First stop band for sound in a laminate of four layers

Longitudinal waves cross an infinite laminate of period 1, obeying −(p u′)′ = λ w u with λ = (2πν)². Its layers have thicknesses d = 0.3, 0.1, 0.4 and 0.2, moduli p = 4, 5, 10 and 10, and densities w = 1, 2, 3 and 5. Bound the frequencies ν₁ and ν₂ at the edges of the first gap.

Bounds are rounded outwards (lower ones down, upper ones up). Percentages come from the printed numbers, and those after “at least” are rounded down.

The edges are the two lowest antiperiodic eigenvalues λⱼ = 1/xⱼ, and by Hadamard's theorem the period's transfer matrix has (2 + tr T)/4 = Π(1 − λxⱼ). A layer with r = d/p, m = wd and φ² = λrm multiplies (u, pu′) by [[cos φ, r sin φ/φ], [−λm sin φ/φ, cos φ]]. The running product T is a power series with exact rational coefficients, shown here cut short and rounded:

through layer | r | m | T₁₁ | T₁₂ | T₂₁ | T₂₂
1 | 0.075 | 0.3 | 1 − 0.01125λ + 2.1094×10⁻⁵λ² | 0.075 − 0.00028125λ | −0.3λ + 0.001125λ² | 1 − 0.01125λ + 2.1094×10⁻⁵λ²
2 | 0.02 | 0.2 | 1 − 0.01925λ + 7.0760×10⁻⁵λ² | 0.095 − 0.00066958λ | −0.5λ + 0.0041083λ² | 1 − 0.02825λ + 0.00011051λ²
3 | 0.04 | 1.2 | 1 − 0.06325λ + 0.00095309λ² | 0.135 − 0.0043996λ | −1.7λ + 0.048808λ² | 1 − 0.16625λ + 0.0026000λ²
4 | 0.02 | 1 | 1 − 0.10725λ + 0.0026918λ² | 0.155 − 0.0091413λ | −2.7λ + 0.13239λ² | 1 − 0.31125λ + 0.0091288λ²

The full, unrounded product has
(2 + tr T)/4 ≈ 1 − 0.104625 λ + 0.002955130 λ² − 3.243743×10⁻⁵ λ³ + 1.900738×10⁻⁷ λ⁴ − 6.933529×10⁻¹⁰ λ⁵ + …

The xⱼ are the Green's operator's eigenvalues, all positive, and Newton's identities give its traces sₙ = Σ xⱼⁿ:
s₁ = Σr Σm/4 = 0.155×2.7/4 = 0.104625
s₂ ≈ 0.104625 s₁ − 0.002955130 × 2 ≈ 0.005036131
s₃ ≈ 0.104625 s₂ − 0.002955130 s₁ + 3.243743×10⁻⁵ × 3 ≈ 0.0003150370
s₄ ≈ 0.104625 s₃ − 0.002955130 s₂ + 3.243743×10⁻⁵ s₁ − 1.900738×10⁻⁷ × 4 ≈ 2.071180×10⁻⁵
s₅ ≈ 0.104625 s₄ − 0.002955130 s₃ + 3.243743×10⁻⁵ s₂ − 1.900738×10⁻⁷ s₁ + 6.933529×10⁻¹⁰ × 5 ≈ 1.382936×10⁻⁶

Since x₁ ≤ s₁, ν₁ ≥ 0.492 (Lyapunov, Krein). The ratio sₙ/sₙ₋₁ bounds x₁ from below, being a weighted mean of the xⱼ. Likewise the roots of (s₃ − xs₂)(s₅ − xs₄) = (s₄ − xs₃)² are Ritz values, and bound x₁ and x₂ from below. From these s₂ to s₅, x² − 0.0869067x + 0.00132384 ≈ 0, so x₁ ≥ 0.067209 and x₂ ≥ 0.0196. Each leaves less of s₅ for the other: x₁⁵ + x₂⁵ ≤ s₅, with x₂ ≤ x₁, gives x₁ ≤ 0.067295 and x₂ ≤ 0.0259. The exact traces confirm all four. Without rounding, in terms of ν = 1/(2π√x), and ending at other traces, against a true gap of about 0.46241 (uncertified, from the roots of 2 + tr T):

last trace | ν₁ | ν₂ | share of the gap proved
1 | ≥ 0.492 | ≥ 0.695 | none
2 | [0.597, 0.726] | ≥ 0.710 | none
3 | [0.610, 0.637] | ≥ 0.783 | 31.6%
4 | [0.6128, 0.6179] | [0.863, 1.589] | 53.0%
5 | [0.61352, 0.61392] | [0.989, 1.134] | 81.1%
6 | [0.613611, 0.613634] | [1.055, 1.085] | 95.4%
7 | [0.6136170, 0.6136183] | [1.0723, 1.0775] | 99.2%
8 | [0.6136173, 0.6136175] | [1.07540, 1.07627] | 99.9%
9 | [0.6136173, 0.6136174] | [1.07592, 1.07607] | 99.98%

Nine traces take 32 ms and forbid 0.6136174 < ν < 1.07592, a band 55% as wide as its central frequency. By their upper bounds, the two edges supply at least 64% and 20% of s₁, and 96% and 3.3% of s₃. The travel time is Σ√(rm) ≈ 0.1500 + 0.06325 + 0.2191 + 0.1414, so Bragg's condition gives ν ≈ 0.871, inside the gap.